Bounds without integrals for a linear-plus-quadratic potential in three dimensions

(a) A particle in three dimensions has H = −∇² + V with V = r² + r/4 (ħ²/2m = 1). E₀ is its lowest energy with angular momentum ℓ = 3. Enclose E₀ between the extremes of local energies.
(b) As in (a), with V = 2r² + r/4.
(c) As in (a), with V = 4r² + r/4.

Bounds are rounded outwards (lower ones down, upper ones up). Gaps and percentages come from the rounded numbers as printed.

(a) Writing ψ = r³Yf(r), with Y a spherical harmonic, makes f a radial function in 9 dimensions, with ∇²f = f″ + 8f′/r and weight r⁸.

The positive function φ = exp(−∫W dr) has the local energy U = Hφ/φ = V + div W − W², where div W = W′ + 8W/r. Barta's inequality gives E₀ ≥ inf U. If φ has finite energy, its energy is an average of U, so E₀ ≤ sup U too.

With W = ar, U = (1 − a²)r² + r/4 + 9a, and inf U is largest near a = 1.00. For W = r,
  div W = 9 and W² = r²
  U = r/4 + 9
  U − 9 = r/4 ≥ 0
so E₀ ≥ 9.

The same form can make sup U small instead. For W = 103r/100,
  div W = 927/100 and W² = 10609r²/10000
  U = −609r²/10000 + r/4 + 927/100
  1191/125 − U = 609r²/10000 − r/4 + 129/500 = (609/10000)(r − 1250/609)² + 109/76125 ≥ 0
so E₀ ≤ 1191/125 = 9.528. Here φ = e^(−103r²/200) decays.

With W = br + a, U = (1 − b²)r² + (1/4 − 2ab)r + 9b − a² + 8a/r, and inf U is largest near a = 0.0615 and b = 1.00. For W = r + 1/16,
  div W = 9 + 1/(2r) and W² = r² + r/8 + 1/256
  U = r/8 + 2303/256 + 1/(2r)
  r(U − 2431/256) = r²/8 − r/2 + 1/2 = (1/8)(r − 2)² ≥ 0
so E₀ ≥ 2431/256 > 9.496.

So 9.496 ≤ E₀ ≤ 9.528, a gap of 0.34% of the height above the bottom of the well. Numerically (uncertified) E₀ ≈ 9.5121. On the same scale the lower bounds 9.000 and 9.496 miss it by 5.4% and 0.17%, and the upper by 0.17%.

(b) With W = ar, U = (2 − a²)r² + r/4 + 9a, and inf U is largest near a = 1.41. For W = 141r/100,
  div W = 1269/100 and W² = 19881r²/10000
  U = 119r²/10000 + r/4 + 1269/100
  U − 38/3 = 119r²/10000 + r/4 + 7/300 ≥ 0
so E₀ ≥ 38/3 > 12.666.

The same form can make sup U small instead. For W = 23r/16,
  div W = 207/16 and W² = 529r²/256
  U = −17r²/256 + r/4 + 207/16
  3583/272 − U = 17r²/256 − r/4 + 4/17 = (17/256)(r − 32/17)² ≥ 0
so E₀ ≤ 3583/272 < 13.173. Here φ = e^(−23r²/32) decays.

So 12.666 ≤ E₀ ≤ 13.173, a gap of 3.9% of the height above the bottom of the well. Numerically (uncertified) E₀ ≈ 13.1598. On the same scale the lower bound misses it by 3.8%, and the upper by 0.10%.

(c) With W = ar, U = (4 − a²)r² + r/4 + 9a, and inf U is largest near a = 2.00. For W = 2r,
  div W = 18 and W² = 4r²
  U = r/4 + 18
  U − 18 = r/4 ≥ 0
so E₀ ≥ 18.

The same form can make sup U small instead. For W = 101r/50,
  div W = 909/50 and W² = 10201r²/2500
  U = −201r²/2500 + r/4 + 909/50
  147/8 − U = 201r²/2500 − r/4 + 39/200 = (25/312)(r − 39/25)² + 53r²/195000 ≥ 0
so E₀ ≤ 147/8 = 18.375. Here φ = e^(−101r²/100) decays.

With W = br + a, U = (4 − b²)r² + (1/4 − 2ab)r + 9b − a² + 8a/r, and inf U is largest near a = 0.0311 and b = 2.00. For W = 2r + 1/30,
  div W = 18 + 4/(15r) and W² = 4r² + 2r/15 + 1/900
  U = 7r/60 + 16199/900 + 4/(15r)
  r(U − 367/20) = 7r²/60 − 79r/225 + 4/15 = (7/60)(r − 158/105)² + 59/23625 ≥ 0
so E₀ ≥ 367/20 = 18.35.

So 18.3500 ≤ E₀ ≤ 18.3750, a gap of 0.14% of the height above the bottom of the well. Numerically (uncertified) E₀ ≈ 18.36382. On the same scale the lower bounds 18.0000 and 18.3500 miss it by 2.0% and 0.075%, and the upper by 0.061%.